Bounds on the charge gap of a C₉H₉ radical with one pentagon in the Hubbard model

The molecule is C₉H₉, with the SMILES [CH2]C=C1C=CC=C1C=C. Its nine carbons, numbered in that order, have one π orbital each, and the nine bonds are 1–2–…–9 and 3–7. The Hamiltonian is H = −t Σ hᵢⱼ + U Σ nᵢ↑nᵢ↓, where hᵢⱼ = Σσ (c†ᵢσ cⱼσ + h.c.) hops along a bond. Here t = 1 and U = 2, so energies are in units of t.

E(N) is the lowest energy of this finite lattice model with N π electrons and any spin. We bound Δ = E(10) + E(8) − 2E(9), the model's ionization energy less its electron affinity.

Bounds are rounded outwards (lower ones down, upper ones up, after a tiny safety margin that can shift even round values). Differences and percentages come from the printed numbers.

The Hückel levels are −2.268, −1.356, −1.216, −0.477, −0.371, 0.738, 1.141, 1.714 and 2.095, so nine free electrons leave an open shell, with one in the orbital at −0.371. Atom by atom, the frontier orbital is (0.46, 0.17, −0.40, 0.08, 0.43, 0.08, −0.40, 0.17, 0.46) at −0.371.

energy | N = 8 | N = 9 | N = 10 | second difference
free electrons | −10.634 | −11.005 | −11.376 | 0.000
least interaction energy | 0 | 0 | 2 | 2
best determinant found (upper bounds) | −7.309 | −6.684 | −5.802 | 0.257
Lanczos vector (upper bounds) | −7.795 | −7.262 | −6.452 | 0.277

The Lanczos vectors have spins 1, 1/2 and 0. To prove Δ > 0, lower bounds on E(8) and E(10) must add up to more than 2×(−7.262) = −14.524. For each N we minimize ⟨H⟩ over moments for which ⟨A†B⟩ is a positive semidefinite matrix and ⟨A†(Σnᵢ − N)⟩ = 0, averaging over the symmetry (1↔9, 2↔8, 3↔7, 4↔6), and verify the dual solution in interval arithmetic. For N = 9 every multiplet has a member with total Sᶻ = ½, so that is fixed too. Rung 0 draws A and B from 1, cᵢσ, nᵢ, nᵢ↑nᵢ↓, cᵢ↑cᵢ↓ and the spins Sᵢ, and each later rung adds a family, all together with adjoints, spin-rotated images and i ↔ j.

rung | added | most moments | seconds | E(8) ≥ | E(9) ≥ | E(10) ≥ | Δ ≥ | Δ ≤
0 | – | 263 | 0.4 | −10.590 | −10.934 | −9.376 | −5.442 | 7.621
1 | nᵢ↓cᵢ↑ on the 9 atoms | 375 | 0.4 | −8.482 | −7.779 | −6.747 | −0.705 | 1.311
2 | Sᶻᵢcⱼ↑ + S⁻ᵢcⱼ↓ on the 9 bonds | 785 | 1.4 | −8.093 | −7.508 | −6.574 | −0.143 | 0.769
3 | Sᶻᵢcₖ↑ + S⁻ᵢcₖ↓ on the 11 pairs i, k two bonds apart | 1647 | 6.6 | −8.017 | −7.406 | −6.513 | −0.006 | 0.565
4 | c†ⱼ↓cᵢ↑cᵢ↓ on the 9 bonds | 2488 | 22 | −8.001 | −7.395 | −6.508 | 0.015 | 0.543
5 | nᵢcⱼ↑ on the 9 bonds | 3517 | 59 | −7.953 | −7.356 | −6.481 | 0.090 | 0.465
6 | c†ᵢσ cⱼσ′ and cᵢσ cⱼσ′ on the 9 bonds | 3941 | 71 | −7.952 | −7.355 | −6.481 | 0.091 | 0.463

Rung 4 is the first to prove Δ > 0. By the last, nine electrons are favoured over both 8 and 10 for every chemical potential between −7.262 + 7.952 = 0.690 and −6.481 + 7.262 = 0.781. The last brackets on the three energies are 0.157, 0.093 and 0.029 wide, which makes that on Δ 0.372 wide, or 134% of the trial states' |Δ|.

Rung 4 gives these bounds when it is told less about the sector.

rung 4 with | E(8) ≥ | E(9) ≥ | E(10) ≥ | Δ ≥ | Δ ≤
no condition on Sᶻ | −8.001 | −7.438 | −6.508 | 0.015 | 0.629
only ⟨Σnᵢ⟩ = N | −8.001 | −7.438 | −6.508 | 0.015 | 0.629

These are some of the last rung's uncertified moments, with the symmetry-averaged trial states' in brackets.

moment | N = 8 | N = 9 | N = 10
⟨n₁⟩ | 0.875 (0.880) | 0.983 (0.970) | 1.075 (1.072)
⟨n₂⟩ | 0.904 (0.911) | 0.978 (0.968) | 1.030 (1.026)
⟨n₃⟩ | 0.882 (0.884) | 1.002 (0.994) | 1.157 (1.160)
⟨n₄⟩ | 0.887 (0.865) | 1.036 (1.076) | 1.161 (1.162)
⟨n₅⟩ | 0.906 (0.918) | 1.001 (0.983) | 1.155 (1.159)
Σ⟨nᵢ↑nᵢ↓⟩ | 1.007 (1.083) | 1.420 (1.505) | 2.127 (2.155)

For other values of U rung 4 gives:

U | E(8) | E(9) | E(10) | Δ ≥ | trial Δ | Δ ≤
1 | [−9.119, −9.018] | [−8.994, −8.952] | [−8.771, −8.755] | 0.014 | 0.131 | 0.215
4 | [−6.489, −6.104] | [−5.188, −4.935] | [−2.795, −2.631] | 0.586 | 1.135 | 1.641
8 | [−4.986, −4.484] | [−3.019, −2.811] | [2.894, 3.170] | 3.530 | 4.308 | 4.724
16 | [−3.932, −3.419] | [−1.568, −1.463] | [12.064, 12.390] | 11.058 | 11.897 | 12.107